Casimir bounds for Cr₄Fe₃ as a 7-site fragment of the triangular lattice

Sites 1, 3, 6 are Fe³⁺ (s = 5/2); sites 2, 4, 5, 7 are Cr³⁺ (s = 3/2). H = Σ J Sᵢ·Sⱼ over 10 bonds (model values, cm⁻¹):
J = 30 on 1–3
J = 12 on 2–3, 3–4, 3–5, 4–6, 5–6, 6–7
J = 4 on 2–4, 4–5, 5–7
Bound E₀, the lowest of its 55,296 energies, by splitting H into solvable pieces.

Bounds are rounded outwards (lower ones down, upper ones up). Gaps, the slack and its shares come from the printed numbers.

If H is a sum of pieces, E₀ is at least the sum of their lowest eigenvalues. S(A) sums the spins on the sites A, so S(A)² = Σ s(s+1) + 2Σ Sᵢ·Sⱼ. Two such spins of sizes a and b, coupled to c (written a ⊗ b → c), have S(A)·S(B) = [c(c+1) − a(a+1) − b(b+1)]/2.

Minimizing each bond, E₀ ≥ −30×(5/2)×(5/2 + 1) − 6×12×(3/2)×(5/2 + 1) − 3×4×(3/2)×(3/2 + 1) = −685.5. That would need S₃·S(1,2,4,5) = −8.75 − 3×5.25 = −24.5, below its minimum −20.

A star is a site with some of its neighbours. A linear program shares the couplings among stars:
  12 S₃·S(1,2,4,5) ≥ −12×(5/2)×(7 + 1) = −240
  4 S₄·S(2,5,6) ≥ −4×(3/2)×(11/2 + 1) = −39
  8 S₆·S(4,5,7) ≥ −8×(5/2)×(9/2 + 1) = −110
  2 S₅·S(6,7) ≥ −2×(3/2)×(4 + 1) = −15
  2 S₆·S(5,7) ≥ −2×(5/2)×(3 + 1) = −20
  2 S₇·S(5,6) ≥ −2×(3/2)×(4 + 1) = −15
  18 S₁·S₃ ≥ −18×(5/2)×(5/2 + 1) = −157.5
Pairs in several pieces get their full J: 18 + 12 = 30 on 1–3; 8 + 4 = 12 on 4–6; 8 + 2×2 = 12 on 5–6, 6–7; 2×2 = 4 on 5–7. So E₀ ≥ −240 − 39 − 110 − 15 − 20 − 15 − 157.5 = −596.5. No weights do better: ⟨Sᵢ·Sⱼ⟩ = −8.75 on 1–3; −3.75 on 2–3, 2–4, 3–4, 3–5, 4–6; −2.25 on 4–5; −5 on 5–6, 6–7; −2.5 on 5–7 obeys all such inequalities at this energy. But it makes S(5,6,7)² = 16.25 + 2×(−2×5 − 2.5) = −8.75, below its minimum 0.75.

Adding triangles:
  8 S₃·S(1,2,4) ≥ −8×(5/2)×(11/2 + 1) = −130
  4 S₆·S(4,5,7) ≥ −4×(5/2)×(9/2 + 1) = −55
  2 S(2,3,4)² ≥ 2×(1/2)×(3/2) = 1.5
  12 S₃·S(1,5) ≥ −12×(5/2)×(4 + 1) = −150
  2 S(4,5,6)² ≥ 2×(1/2)×(3/2) = 1.5
  2 S(5,6,7)² ≥ 2×(1/2)×(3/2) = 1.5
  4 S₆·S(4,7) ≥ −4×(5/2)×(3 + 1) = −40
  10 S₁·S₃ ≥ −10×(5/2)×(5/2 + 1) = −87.5
Pairs in several pieces get their full J: 12 + 10 + 8 = 30 on 1–3; 8 + 4 = 12 on 2–3, 3–4; 3×4 = 12 on 4–6, 5–6, 6–7. Subtract the squares' s(s+1) terms, 6×8.75 + 12×3.75 = 97.5. So E₀ ≥ −130 − 55 + 1.5 − 150 + 1.5 + 1.5 − 40 − 87.5 − 97.5 = −555.5. Bicliques such as S(2,5)·S(3,4) gain nothing.

S(A)², S(B)² and S(A)·S(B) commute, so mixed pieces are solvable too, bonded or not:
  12 S₃·S(1,2,4,5) + 2 S(1,2,4,5)² is least at 5/2 ⊗ 7 → 9/2: 12×(−20) + 2×56 = −128
  12 S₆·S(4,5,7) + 2 S(4,5,7)² is least at 5/2 ⊗ 9/2 → 2: 12×(−13.75) + 2×24.75 = −115.5
  −4 S₁·S₂ ≥ −4×(5/2)×(3/2) = −15
  18 S₁·S₃ ≥ −18×(5/2)×(5/2 + 1) = −157.5
  −4 S₁·S₄ ≥ −4×(5/2)×(3/2) = −15
  −4 S₁·S₅ ≥ −4×(5/2)×(3/2) = −15
  −4 S₂·S₅ ≥ −4×(3/2)×(3/2) = −9
  −4 S₄·S₅ ≥ −4×(3/2)×(3/2) = −9
  −4 S₄·S₇ ≥ −4×(3/2)×(3/2) = −9
Pairs in several pieces get their full J: 4 − 4 = 0 on 1–2, 1–4, 1–5, 2–5, 4–7; 18 + 12 = 30 on 1–3; 2×4 − 4 = 4 on 4–5. Subtract the squares' s(s+1) terms, 2×8.75 + 12×3.75 = 62.5. So E₀ ≥ −128 − 115.5 − 15 − 157.5 − 15 − 15 − 9 − 9 − 9 − 62.5 = −535.5.

Any state's mean energy bounds E₀ from above. A collinear state with 3, 6 down frustrates 2–4, 4–5, 5–7 and gives −187.5 − 6×45 + 3×9 = −430.5. In a coupled state Sᵢ acts as gᵢS(A) (projection theorem), with g = 1 at first. Joining A to B adds the energy K times the product S(A)·S(B), where K = Σ J gᵢgⱼ over the bonds between them:
  Align S(1,2) to 4: g = 3/8 for s = 3/2 and 5/8 for s = 5/2.
  Align S(4,5,7) to 9/2: g = 1/3, inner bonds 2×4×2.25 = 18.
  S(4,5,7) with S₆, 9/2 ⊗ 5/2 → 2: product (6 − 24.75 − 8.75)/2 = −13.75, K = 3×12×(1/3) = 12, energy −165; g scales by (24.75 − 13.75)/6 = 11/6 and −5/6.
  S(1,2) with S(4,5,6,7), 4 ⊗ 2 → 6: product (42 − 20 − 6)/2 = 8, K = 4×(3/8)×(11/18) = 11/12, energy 22/3; g scales by (20 + 8)/42 = 2/3 and 1/3.
  S(1,2,4,5,6,7) with S₃, 6 ⊗ 5/2 → 7/2: product (15.75 − 42 − 8.75)/2 = −17.5, K = 30×(5/12) + 12×(1/4) + 2×12×(11/54) = 367/18, energy −12845/36.
So E₀ ≤ 18 − 165 + 22/3 − 12845/36 = −17873/36, with S = 7/2.

method | certified E₀ | relative gap to −509.07
10 bonds | ≥ −685.50 | 35%
+ 39 stars | ≥ −596.50 | 17%
+ 4 triangles | ≥ −555.50 | 9.1%
+ 3 bicliques | ≥ −555.50 | 9.1%
9 pieces as above | ≥ −535.50 | 5.2%
SDP, ⟨O†O⟩ ≥ 0 for O linear in the spins (21 moments, <0.1 s) | ≥ −629.94 | 24%
SDP, O quadratic (252 moments, <0.1 s) | ≥ −509.86 | 0.16%
collinear | ≤ −430.50 | 15%
coupled | ≤ −496.47 | 2.5%
diagonalization (blocks ≤ 915, 0.9 s) | −509.08 to −509.07 | 0

Uncertified ⟨Sᵢ·Sⱼ⟩ in the ground state (coupled state in brackets): −7.85 (−7.29) on 1–3, −3.90 (−4.38) on 2–3, 2.06 (1.83) on 2–4, −3.74 (−3.56) on 3–4, −3.81 (−3.56) on 3–5, 2.25 (2.25) on 4–5, −4.47 (−4.58) on 4–6, −4.36 (−4.58) on 5–6, 2.19 (2.25) on 5–7, −4.70 (−4.58) on 6–7. The last split's slack, −509.07 + 535.5 = 26.43, divides among its pieces by how far their means in that state (from unrounded correlations) exceed their minima:
piece | mean | minimum | share
18 S₁·S₃ | −141.2 | −157.5 | 62%
12 S₃·S(1,2,4,5) + 2 S(1,2,4,5)² | −123.9 | −128 | 16%
12 S₆·S(4,5,7) + 2 S(4,5,7)² | −113.3 | −115.5 | 8%
−4 S₁·S₄ | −13.7 | −15 | 5%
−4 S₁·S₅ | −13.9 | −15 | 4%
−4 S₁·S₂ | −14.34 | −15 | 2%
−4 S₂·S₅ | −8.37 | −9 | 2%
−4 S₄·S₇ | −8.79 | −9 | 1%
−4 S₄·S₅ | −8.99 | −9 | <0.5%

Diagonalization finds S = 7/2 for the ground state. It puts other total spins, led by 5/2, above −495.56, so at least 13.51 cm⁻¹ higher.